A quantum dot of 14 unit cubes in three layers

Layer 1:
· · · ·
· A · ·
· B C ·

Layer 2:
D E F G
H I · ·
J K L ·

Layer 3:
· · · ·
· M · ·
· N · ·

Layers are stacked along z, with x to the right and y up the page. Bound the lowest eigenvalue λ of the continuum −∇² in the union of A to N, with ψ = 0 on its surface. Where is the coarse lower bound's slack?

Bounds are rounded outwards (lower ones down, upper ones up). Gaps come from the printed bounds.

Enlarging the dot lowers λ, so the enclosing 4×3×3 box gives λ ≥ π²(1/16 + 1/9 + 1/9) ≥ 2.810. The ball of the same volume 14, with a radius just under 1.4952, lies lower too (Faber–Krahn), so λ ≥ π²/1.4952² ≥ 4.414. Along a wall-to-wall chord of length ℓ, the kinetic energy is at least π²/ℓ² per unit probability. Summed over the axis-parallel chords through a point, 1/ℓ² is 1/9 + 1/9 + 1/9 = 1/3 in K; 1/9 + 1/9 + 1/4 = 17/36 in I; 1/9 + 1/4 + 1/4 = 11/18 in B; 1/16 + 1/9 + 1 = 169/144 in D and E; 1/9 + 1/9 + 1 = 11/9 in J; 1/9 + 1/4 + 1 = 49/36 in A, H, L, M and N; and no less in C, F and G. So λ ≥ π²/3 ≥ 3.289.

A plane section, which costs at least its own lowest level (certified separately), can replace two of the chords. Each cube then pays for its section and for the chord normal to it.

normal | sections and their lower bounds | a cheapest cube | λ ≥
x | ABEIKMN 3.26; DHJ 10.96; CL 12.33; F, G 19.73 | E: 3.26 + π²/16 | 3.87
y | BCJKLN 4.31; AHIM 8.10; DEFG 10.48 | J: 4.31 + π²/9 | 5.40
z | DEFGHIJKL 3.40; ABC 9.58; MN 12.33 | I: 3.40 + π²/9 | 4.49

The inscribed 1×2×3 box ABIKMN gives λ ≤ 49π²/36 ≤ 13.44. A better trial state mixes the normalized ground states of four boxes, each extended by zero: u₁ on ABIKMN (1×2×3, level 13.44), u₂ on DEHIJK (2×3×1, level 13.44), u₃ on BCKL (2×1×2, level 14.81) and u₄ on JKL (3×1×1, level 20.84). Where they overlap, (∫uᵢuⱼ, ∫∇uᵢ·∇uⱼ) is (0.348, 1.63) for u₁u₂; (0.291, 1.77) for u₁u₃; (0.307, 1.44) for u₁u₄; (0.0684, 0.0751) for u₂u₃; (0.290, 3.51) for u₂u₄; (0.486, 6.54) for u₃u₄. These are rounded to the safe side, and ψ = 10u₁ + 9u₂ + 5u₃ + u₄ has ∫ψ² ≥ 321.116 and ∫|∇ψ|² ≤ 3458.269, so λ ≤ 10.77.

Hersch's method gives each shared face its own number p, and adds p∫ψ² over that face to the energy on one side and −p∫ψ² on the other, which changes nothing in total. Each cube then separates into intervals with these Robin coefficients at their ends (∞ at walls), and λ is at least the lowest cube's level. The table gives each interval's two coefficients and its ground state, with rounded constants and coordinates measured within the cube, and adds up the exact levels, each rounded down.

cube | x ends: ground state | y | z | level ≥
A | (∞, ∞): sin(πx) | (−0.7, ∞): sin(0.921(1−y)) | (∞, −1.6): sinh(1.43z) | 9.86 + 0.84 − 2.04 = 8.66
B | (∞, 1.8): sin(2.25x) | (∞, 0.7): sin(1.92y) | (∞, −1.1): sinh(0.553z) | 5.04 + 3.68 − 0.31 = 8.41
C | (−1.8, ∞): sinh(1.68(1−x)) | (∞, ∞): sin(πy) | (∞, −0.5): sin(1.17z) | −2.82 + 9.86 + 1.35 = 8.39
D | (∞, −0.7): sin(0.921x) | (−1.6, ∞): sinh(1.43(1−y)) | (∞, ∞): sin(πz) | 0.84 − 2.04 + 9.86 = 8.66
E | (0.7, 3.3): sin(1.55(1−x) + 0.44) | (−2, ∞): sinh(1.92(1−y)) | (∞, ∞): sin(πz) | 2.41 − 3.67 + 9.86 = 8.60
F | (−3.3, 3.3): exp(−3.3x) | (∞, ∞): sin(πy) | (∞, ∞): sin(πz) | −10.89 + 9.86 + 9.86 = 8.83
G | (−3.3, ∞): sinh(3.29(1−x)) | (∞, ∞): sin(πy) | (∞, ∞): sin(πz) | −10.83 + 9.86 + 9.86 = 8.89
H | (∞, −1.8): sinh(1.68x) | (0.3, 1.6): cos(1.18y − 0.25) | (∞, ∞): sin(πz) | −2.82 + 1.39 + 9.86 = 8.43
I | (1.8, ∞): sin(2.25(1−x)) | (−0.3, 2): sin(0.831(1−y) + 0.39) | (1.6, 2.1): cos(1.67z − 0.77) | 5.04 + 0.68 + 2.77 = 8.49
J | (∞, −1.9): sinh(1.80x) | (∞, −0.3): sin(1.35y) | (∞, ∞): sin(πz) | −3.24 + 1.82 + 9.86 = 8.44
K | (1.9, 2.2): cos(1.73x − 0.83) | (∞, 0.3): sin(1.74y) | (1.1, 2): cos(1.54z − 0.62) | 3.00 + 3.03 + 2.36 = 8.39
L | (−2.2, ∞): sinh(2.14(1−x)) | (∞, ∞): sin(πy) | (0.5, ∞): sin(1.84(1−z)) | −4.58 + 9.86 + 3.37 = 8.65
M | (∞, ∞): sin(πx) | (0.1, ∞): sin(1.63(1−y)) | (−2.1, ∞): sinh(2.03(1−z)) | 9.86 + 2.66 − 4.12 = 8.40
N | (∞, ∞): sin(πx) | (∞, −0.1): sin(1.50y) | (−2, ∞): sinh(1.92(1−z)) | 9.86 + 2.26 − 3.67 = 8.45

Hence λ ≥ 8.39, set by C and K, which beats the planes' 5.40. Subdividing tightens this. Each row below uses the optimal p on its grid for the lower bound, and Rayleigh–Ritz with piecewise triquadratic functions for the upper one. Graded parts grow as 1:3:5 from both ends.

parts per side | numbers p | functions | lower | upper | gap/upper | time
1 | 18 | 37 | 8.47 | 9.75 | 13% | 10 ms
2 equal | 240 | 555 | 8.70 | 9.57 | 9.1% | 50 ms
4 equal | 2304 | 5719 | 9.04 | 9.48 | 4.6% | 0.6 s
4 graded | 2304 | 5719 | 9.15 | 9.45 | 3.2% | 0.6 s
6 graded | 8208 | 20867 | 9.27 | 9.43 | 1.7% | 4.0 s

With undivided cubes, the best p makes all 14 levels equal, and their Lagrange multipliers act as probabilities. On the best trial state the 14 inequalities have a total slack of 9.43 − 8.47 ≈ 0.96. The shares, uncertified, are:

cube | multiplier | trial probability | slack
K | 30.5% | 32.8% | 39.1%
I | 30.4% | 31.3% | 32.4%
B | 8.3% | 7.7% | 10.3%
H | 7.5% | 6.8% | 2.8%
A | 4.9% | 4.5% | 3.5%
J | 4.1% | 4.5% | 2.0%
M | 3.3% | 3.2% | 2.4%
N | 3.1% | 3.2% | 1.5%
L | 3.1% | 2.3% | 3.5%
E | 1.9% | 1.7% | 1.4%
C | 2.0% | 1.3% | 0.9%
D | 0.8% | 0.7% | 0.1%
the other two together | 0.1% | <0.1% | 0.1%